Ising model on the breathing square lattice, with J₁, J₂, W and h

The infinite breathing square lattice has sites (0,0), (3,0), (0,3), (3,3), repeated with periods (7,0) and (0,7), with metric R² = x² + y². Each site has a spin σ = ±1, and H = Σ J σᵢσⱼ + Σ W σᵢσⱼσₖ − Σ h σᵢ, counting each pair once, with couplings labelled by symmetry class. W acts on every image of the right triangle (−4,0), (0,0), (0,3) (2 per site).

class | R² | example | pairs per site
1 | 9 | (0,0) to (3,0) | 1
2 | 16 | (−4,0) to (0,0) | 1

Bound the ground-state energy per site, E₀, for (J₁, J₂, W, h) = (3, −1, 1, 7), (3, −2, 1, 1) and (−4, 3, −1, 1).

With spatial averages M = ⟨σ⟩, C = ⟨σᵢσⱼ⟩ and T = ⟨σᵢσⱼσₖ⟩, the energy per site is E = J₁C₁ + J₂C₂ + 2WT − hM. An inequality that holds in every state of a small cluster can be averaged over all the cluster's symmetry images. That makes it a linear constraint on these moments in any configuration, periodic or not. Below, a, b, c, … are the values on a cluster's sites, in order, and brackets give the classes of their pairs. Each step adds a constraint that the last optimum violates, and minimizes E again. The steps were picked from a wider search, with the final certificate known.

For (3, −1, 1, 7), E = −7M + 3C₁ − C₂ + 2T. Term by term, E ≥ −13 at the moments (M, C₁, C₂, T) = (1, −1, 1, −1).
On the pair a (0,0), b (3,0) [in class 1], L₁ = ⟨(1−a)(1−b)⟩ = 1 − 2M + C₁ ≥ 0. It was −2 at the last optimum; now linear programming gives E ≥ −7 at (1, 1, 1, −1).
On the right triangle a (−4,0), b (0,0), c (0,3) [ab in class 2; abc in T], ⟨(1−a)(1+b)(1−c) + (1+a)(1−b)(1−c)⟩ = 2 − 2M − 2C₂ + 2T, so L₂ = 1 − M − C₂ + T ≥ 0. It was −2; now E ≥ −5 at (1, 1, −1, −1).
On (−4,0), (0,0) [in class 2], L₃ = ⟨(1−a)(1−b)⟩ = 1 − 2M + C₂ ≥ 0. It was −2, but (1/3, −1/3, −1/3, −1) still reaches −5.
On the rectangle a (−4,0), b (0,0), c (−4,3), d (0,3), add these lines, whose means follow the arrows:
  ac + bd → 2C₁
  abc + abd + acd + bcd → 4T
Over 2⁴ states the least sum is −2, so L₄ = 1 + C₁ + 2T ≥ 0. It was −4/3; now E ≥ −9/2 at (1/2, 0, 0, −1/2).
The certificate is E + 9/2 = (21/8)L₁ + (5/4)L₂ + (1/4)L₃ + (3/8)L₄, in which no term is negative. From above, a search of periodic cells suggests σ = −1 only where x − y ≡ 3 mod 7 (4-site cell). Per cell 2 of 4 and 2 of 4 pairs are antiparallel, which matches the optimum, so E₀ = −9/2.
Relative to the ordering energy (a uniformly random configuration’s energy minus this one’s), 9/2, the gap went 189%, 56%, 11%, 11%, 0, and dropping one constraint reopens it to 100% (L₁), 56% (L₂), 11% (L₃) or 11% (L₄). For general couplings the multipliers are (6J₁ − 2J₂ − 6W + h)/8 on L₁, (2W + h − 2J₁ − 2J₂)/4 on L₂, (2J₂ + 2W + h − 2J₁)/4 on L₃ and (2J₁ + 2J₂ + 6W − h)/8 on L₄. Varying h alone, the proof holds for 6 ≤ h ≤ 10. Below 6 the structure is beaten by σ = −1 only where x + y ≡ 0 mod 2 (8-site cell), with moments (0, −1, 1, 0). Above 10 it is beaten by σ = +1 everywhere, with moments (1, 1, 1, 1).

For (3, −2, 1, 1), E = −M + 3C₁ − 2C₂ + 2T. With L₁ to L₄, E ≥ −5 at (0, −1, 1, 0).
The certificate is E + 5 = (1/2)L₁ + L₄ + (3/2)(1 + C₁) + 2(1 − C₂). Take σ = −1 only where x + y ≡ 0 mod 2 (8-site cell). Per cell 8 of 8 and 0 of 8 pairs are antiparallel, which matches the optimum, so E₀ = −5.
Relative to the ordering energy, 5, dropping one constraint reopens the gap to 20% (L₄). Dropping just L₁ costs nothing. The simpler choice of σ = −1 only where x − y ≡ 3 mod 7 (4-site cell) has moments (1/2, 0, 0, −1/2), so the certificate's nonzero terms are 1 + C₁ = 1 and 1 − C₂ = 1, and it lies (3/2)·1 + 2·1 = 7/2 above the lower bound.

For (−4, 3, −1, 1), E = −M − 4C₁ + 3C₂ − 2T. With L₁ to L₄, E ≥ −9 at (0, 1, −1, 1).
On the sites of L₂, ⟨(1−a)(1−b)(1−c) + (1+a)(1+b)(1−c)⟩ = 2 − 2M + 2C₂ − 2T, so L₅ = 1 − M + C₂ − T ≥ 0. It was −1; now E ≥ −8 at (−1, 1, −1, 1).
On the sites of L₃, L₆ = ⟨(1+a)(1+b)⟩ = 1 + 2M + C₂ ≥ 0. It was −2; now E ≥ −7 at (0, 1, −1, 0).
The certificate is E + 7 = 2L₅ + (1/2)L₆ + 4(1 − C₁) + (1/2)(1 + C₂). Take σ = −1 only where x + y ≡ 0, 3, 6 mod 14 (8-site cell). Per cell 0 of 8 and 8 of 8 pairs are antiparallel, which matches the optimum, so E₀ = −7.
Relative to the ordering energy, 7, the gap went 29%, 14%, 0, and dropping one constraint reopens it to 29% (L₅) or 14% (L₆). As T = −L₅ − (1/2)L₆ + (3/2)(1 + C₂), any configuration within ε of E₀ has −ε ≤ T ≤ 3ε.

The searches whose results were kept took 0.4 s.